Ising network of six spins with a staggered mode

With Pauli matrices X, Y, Z, and no cut-off on the quanta, whose energy is the unit,
H = h + a†a + gV(a + a†), g = 0.4,
h = 0.25(X₁ + X₂ + X₃ + X₄ + X₅ + X₆) − 0.25(Z₁Z₂ + Z₁Z₃ + Z₂Z₃ + Z₂Z₄ + Z₂Z₅ + Z₂Z₆ + Z₃Z₄ + Z₃Z₆ + Z₄Z₅),
V = X₁ − X₂ − X₃ + X₄ + X₅ + X₆.
Enclose the lowest energy E.

Bounds are rounded outwards (lower ones down, upper ones up). Gaps come from the printed numbers.

h has the lowest level −2.537. With |A|² = A†A, dropping |a + gV|² leaves h − 0.16V² ≥ −6.393, where
V² = 6 − 2(X₁X₂ + X₁X₃ − X₁X₄ − X₁X₅ − X₁X₆ − X₂X₃ + X₂X₄ + X₂X₅ + X₂X₆ + X₃X₄ + X₃X₅ + X₃X₆ − X₄X₅ − X₄X₆ − X₅X₆).
The bound ignores the commutators
C = [h, V] = −0.5i(Y₁Z₂ − Z₁Y₂ + Y₁Z₃ − Z₁Y₃ − Y₂Z₃ − Z₂Y₃ − Y₂Z₄ + Z₂Y₄ − Y₂Z₅ + Z₂Y₅ − Y₂Z₆ + Z₂Y₆ − Y₃Z₄ + Z₃Y₄ − Y₃Z₆ + Z₃Y₆ + Y₄Z₅ + Z₄Y₅),
D = [V, C] = 2(Y₁Y₂ + Z₁Z₂ + Y₁Y₃ + Z₁Z₃ − Y₂Y₃ + Z₂Z₃ + Y₂Y₄ + Z₂Z₄ + Y₂Y₅ + Z₂Z₅ + Y₂Y₆ + Z₂Z₆ + Y₃Y₄ + Z₃Z₄ + Y₃Y₆ + Z₃Z₆ − Y₄Y₅ + Z₄Z₅),
C†C = 4.5 − 0.5(X₁X₂ + Y₁Y₂ − Z₁Z₂ + X₁X₃ + Y₁Y₃ − Z₁Z₃ − Y₁Y₅ − Z₁Z₅ − X₂X₃ + X₂X₄ + X₂X₅ + Y₂Y₅ − Z₂Z₅ + X₂X₆ + Y₂Y₆ − Z₂Z₆ + X₃X₄ + Y₃Y₄ − Z₃Z₄ + X₃X₆ + Y₃Y₆ − Z₃Z₆ − X₄X₅ − Y₄Y₅ − Z₄Z₅ − Y₅Y₆ − Z₅Z₆) + Y₁Y₄ + Z₁Z₄ + Y₁Y₆ + Z₁Z₆ − Y₂Y₄ + Z₂Z₄ − Y₃Y₅ + Z₃Z₅ + Y₄Y₆ + Z₄Z₆ + 1.5(Y₂Y₃ + Z₂Z₃) − 0.5(Y₁Y₂Z₃Z₄ + Y₁Z₂Y₃Z₄ + Z₁Y₂Z₃Y₄ + Z₁Z₂Y₃Y₄ + Y₁Y₂Z₃Z₅ − Y₁Z₂Z₃Y₅ − Z₁Y₂Y₃Z₅ + Z₁Z₂Y₃Y₅ + Y₁Y₂Z₃Z₆ + Y₁Z₂Y₃Z₆ + Z₁Y₂Z₃Y₆ + Z₁Z₂Y₃Y₆ − Y₁Z₂Y₄Z₅ − Y₁Z₂Z₄Y₅ + Z₁Y₂Y₄Z₅ + Z₁Y₂Z₄Y₅ − Y₁Z₃Y₄Z₅ − Y₁Z₃Z₄Y₅ + Z₁Y₃Y₄Z₅ + Z₁Y₃Z₄Y₅ − Y₂Y₃Z₄Z₅ + Y₂Z₃Z₄Y₅ + Z₂Y₃Y₄Z₅ − Z₂Z₃Y₄Y₅ + Y₂Z₃Y₄Z₆ + Y₂Z₃Z₄Y₆ + Z₂Y₃Y₄Z₆ + Z₂Y₃Z₄Y₆ − Y₂Y₃Z₅Z₆ + Y₂Z₃Z₅Y₆ + Z₂Y₃Y₅Z₆ − Z₂Z₃Y₅Y₆ + Y₂Y₄Z₅Z₆ + Y₂Z₄Y₅Z₆ − Z₂Y₄Z₅Y₆ − Z₂Z₄Y₅Y₆ + Y₃Y₄Z₅Z₆ + Y₃Z₄Y₅Z₆ − Z₃Y₄Z₅Y₆ − Z₃Z₄Y₅Y₆) + Y₁Z₂Z₃Y₄ + Z₁Y₂Y₃Z₄ + Y₁Z₂Z₃Y₆ + Z₁Y₂Y₃Z₆ − Y₂Z₃Y₄Z₅ − Z₂Y₃Z₄Y₅ + Y₂Y₃Z₄Z₆ + Z₂Z₃Y₄Y₆.

Eigenstates have ⟨[H, Va]⟩ = ⟨(C − V)a − gV²⟩ = 0. Adding cg times this and its adjoint turns the square into |a + g(1 − c)V − gcC|², and leaves h − g²[(1 + c²)V² − c(1 − c)D + c²C†C]. Its lowest level, a lower bound on E for any c, is at least −6.387 at c = 0.01, −6.383 at 0.02, −6.380 at 0.03, −6.380 at 0.05 and −6.410 at 0.1 (near the best of eleven values tried, 30 ms in all). For c = 0.03 the operator is
h − 0.160144V² + 0.004656D − 0.000144C†C.

The adiabatic bound works with the coordinate q = (a + a†)/2 instead. The zero-point energy of an oscillator of frequency κ gives a†a ≥ (1 − κ²)q² − (1 − κ)/2, and what is left can be minimized at each q. The lowest level of h + 0.8qV is concave in q, so it lies above its chords, and its slope is at most 4.8 in size. At q = −2.8, −2.4, …, 2.8 it is at least −13.009, −11.101, −9.2, −7.309, −5.445, −3.678, −2.55, −2.538, −3.254, −4.668, −6.447, −8.311, −10.201, −12.102, −14.009. With κ = 0.05 the worst piece is −0.696 − 4.7525q + 0.9975q² − 0.475, at q ≈ 2.382, so E ≥ −6.832. A finer and wider grid gives −6.831 at κ = 0.05, and a coherent state at q = 2.4 gives E ≤ −6.341.

Ritz gives −3.156 with 1 quantum, −3.930 with 2, −5.109 with 4, −6.101 with 8 and −6.34566 with 16. From below, E ≥ x if every 64×64 pivot Fₙ = h + n − x − (n + 1)g²VFₙ₊₁⁻¹V is positive, where a completed square shows Fₙ ≥ n/2 for large n. With that and Ritz at 41 quanta, E is in [−6.3463545, −6.3463544] (0.2 s). Relative to the shift from h's level (≈ 3.81) the gaps are 1.2% (square), 0.88% (commutator) and 13% (adiabatic).

uncertified means | h | V² | D | C†C
lowest level at c = 0 | −0.80 | 34.97 | 4.24 | 8.75
at c = 0.03 | −0.77 | 35.12 | 3.92 | 8.79
Ritz state, with ⟨a†a⟩ ≈ 5.7 | −0.69 | 35.54 | 2.76 | 9.01

As g varies, with the lower bounds on the left:
g | square | commutator (c) | adiabatic (κ) | E | coherent state
0.1 | −2.605 | −2.588 (0.2) | −2.706 (0.8) | [−2.575, −2.574] | −2.555
0.2 | −2.888 | −2.824 (0.2) | −3.018 (0.4) | [−2.754, −2.753] | −2.661
0.3 | −4.036 | −4.003 (0.1) | −4.385 (0.1) | [−3.929, −3.928] | −3.902
0.4 | −6.393 | −6.380 (0.03) | −6.831 (0.05) | [−6.347, −6.346] | −6.341
0.6 | −13.513 | −13.508 (0.02) | −13.994 (0) | [−13.495, −13.494] | −13.484
0.8 | −23.569 | −23.566 (0.01) | −24.059 (0) | [−23.559, −23.558] | −23.556